The three lowest ⁵S levels of Fe²²⁺, by Lehmann's method

Fe²²⁺ has four electrons around a clamped point nucleus of charge Z = 26. In the continuum, H = Σᵢ(pᵢ²/2 − 26/rᵢ) + Σᵢ<ⱼ 1/rᵢⱼ hartree. The sector ⁵S has spin 2, L = 0 and even parity, with multiplets at E₁ ≤ E₂ ≤ …. Enclose E₁, E₂ and E₃.

Bounds and ranges are rounded outwards (lower ends down, upper ends up), with c and η rounded up. Gaps and the last table's ranges come from the printed numbers.

For a large nuclear charge Z, first-order perturbation theory gives:
order as Z → ∞ | configuration | energy | at Z = 26
1 | 1s2s2p3p | −(29/36)Z² + 0.8278Z | −523.03
2 | 1s2s2p4p | −(25/32)Z² + 0.7139Z | −509.56
3 | 1s2s2p5p | −(77/100)Z² + 0.6565Z | −503.45
4 | 1s2s2p6p | −(55/72)Z² + 0.6241Z | −500.16

Lehmann's method needs a proved count of the ⁵S levels below some ρ. Bazley's inequality 1/r₁₂ ≥ P(P r₁₂ P)⁻¹P gives solvable Hamiltonians below H, where P projects on pairs from a set of hydrogenic and compact Slater-type orbitals. All omitted orbitals of each l are lowered to the first of them (marked ≥) and feel no repulsion, so the lowest state that uses one is infinitely degenerate, and caps every bound.
orbitals | states | cap (core + omitted orbitals) | E₁ ≥ | E₂ ≥ | E₃ ≥ | E₄ ≥
no repulsion | – | – | −544.556 | −528.125 | −520.52 | −516.389
1s–2s, 2p–6p | 65 | ⁴P° + ≥7p at −501.555 | −525.923 | −512.044 | −505.748 | −502.382
1s–2s, 2p–6p + 5 compact | 470 | ⁴P° + ≥7p at −500.083 | −524.017 | −510.329 | −504.135 | −500.849
1s–3s, 2p–7p + 14 compact | 5488 | ⁴P° + ≥8p at −498.363 | −523.684 | −510.100 | −503.924 | −500.609
1s–5s, 2p–9p + 25 compact | 41069 | ⁴P° + ≥10p at −496.437 | −523.606 | −510.058 | −503.871 | −500.542

From above, 500 Gaussians exp(−Σ aᵢⱼ rᵢ·rⱼ), projected on ⁵S, give E₁ ≤ −523.5682, E₂ ≤ −510.003 and E₃ ≤ −503.828. E₁ and E₂ are at least 13 apart; E₂ and E₃ are at least 6.1 apart; E₃ and E₄ are at least 3.2 apart. So exactly three levels lie below ρ = −500.542.

If (H − x)(H − ρ)/(H + c) is negative on a j-dimensional trial space, with H + c > 0, at least j levels lie between x and ρ. For normalized Ritz vectors ψᵢ with values Uᵢ, the inverse is needed only on Rᵢ = (H − Uᵢ)ψᵢ, and only from above (Goerisch). Split H into kinetic and potential energy, T + V. In this sector H ≥ −523.606, so a dilation gives 0.83T + V ≥ −523.606/0.83. Hence H + c ≥ 0.17(T + 40) for c = 638 ≥ 0.17 × 40 + 523.606/0.83. Heat kernels then give a matrix η ≥ ⟨Rᵢ,(T + 40)⁻¹Rⱼ⟩. As (ρ + c)/0.17 ≤ 809, level i loses about 809ηᵢᵢ/(ρ − Uᵢ) while that is well below the spacings. Otherwise a higher vector's loss can drag down the levels beneath it. The proved bounds solve the whole 3×3 problem, in ball arithmetic.
25 Gaussians (3.1 s): U = −521.371, −507.204, −499.347. The last isn't below ρ, so this count gives no lower bound.
70 Gaussians (12 s):
  U₁ = −523.336, ‖R₁‖² = 22600, η₁₁ = 0.168, proved E₁ ≥ −547.6
  U₂ = −509.701, ‖R₂‖² = 36600, η₂₂ = 0.243, proved E₂ ≥ −529.0
  U₃ = −503.539, ‖R₃‖² = 37800, η₃₃ = 0.242, proved E₃ ≥ −527.8
200 Gaussians (79 s):
  U₁ = −523.550, ‖R₁‖² = 6790, loss ≈ 809 × 0.0171/23.0 = 0.60, proved E₁ ≥ −524.148
  U₂ = −509.977, ‖R₂‖² = 10900, loss ≈ 809 × 0.0258/9.44 = 2.2, proved E₂ ≥ −512.26
  U₃ = −503.799, ‖R₃‖² = 11700, loss ≈ 809 × 0.0285/3.26 = 7.1, proved E₃ ≥ −510.40
500 Gaussians (460 s):
  U₁ = −523.5682, ‖R₁‖² = 4820, loss ≈ 809 × 0.00281/23.0 = 0.099, proved E₁ ≥ −523.6668
  U₂ = −510.003, ‖R₂‖² = 4950, loss ≈ 809 × 0.00473/9.46 = 0.40, proved E₂ ≥ −510.410
  U₃ = −503.828, ‖R₃‖² = 4960, loss ≈ 809 × 0.00583/3.29 = 1.4, proved E₃ ≥ −505.25

Lower bounds with 500 Gaussians, and gaps relative to binding energies of about 30.5, 17.0 and 10.8:
method | E₁ | E₂ | E₃
comparison Hamiltonian | −523.606 (0.12%) | −510.058 (0.32%) | −503.871 (0.40%)
Lehmann without the weight 1/(H + c) | −2013 (4900%) | −1034 (3100%) | −733 (2100%)
one vector, ρ = the next comparison level | −523.724 (0.51%) | −510.608 (3.6%) | −505.25 (13%)
one vector, ρ = the bound just proved for the level above | −523.732 (0.54%) | −510.774 (4.5%) | −505.25 (13%)
all three vectors together | −523.6668 (0.32%) | −510.410 (2.4%) | −505.25 (13%)
For E₁, moving ρ from −510.058 to −500.542 by including the higher vectors narrows the gap by a factor of 1.6.

The ⁵S continuum starts at the lowest ⁴P° level of Fe²³⁺, which a separate calculation puts in [−493.036, −493.034]. The best enclosures follow, with each binding energy also written as 264.5/ν². The last two columns are the trial states', and uncertified.
i | Eᵢ | Eᵢ − E₁ | binding | ν | ⟨Σrᵢ⟩ | repulsion
1 | [−523.606, −523.5682] | 0 | [30.532, 30.572] | [2.9413, 2.9434] | 1.02 | 20.44
2 | [−510.058, −510.003] | [13.510, 13.603] | [16.967, 17.024] | [3.9416, 3.9484] | 1.47 | 17.67
3 | [−503.871, −503.828] | [19.697, 19.778] | [10.792, 10.837] | [4.940, 4.951] | 2.05 | 16.30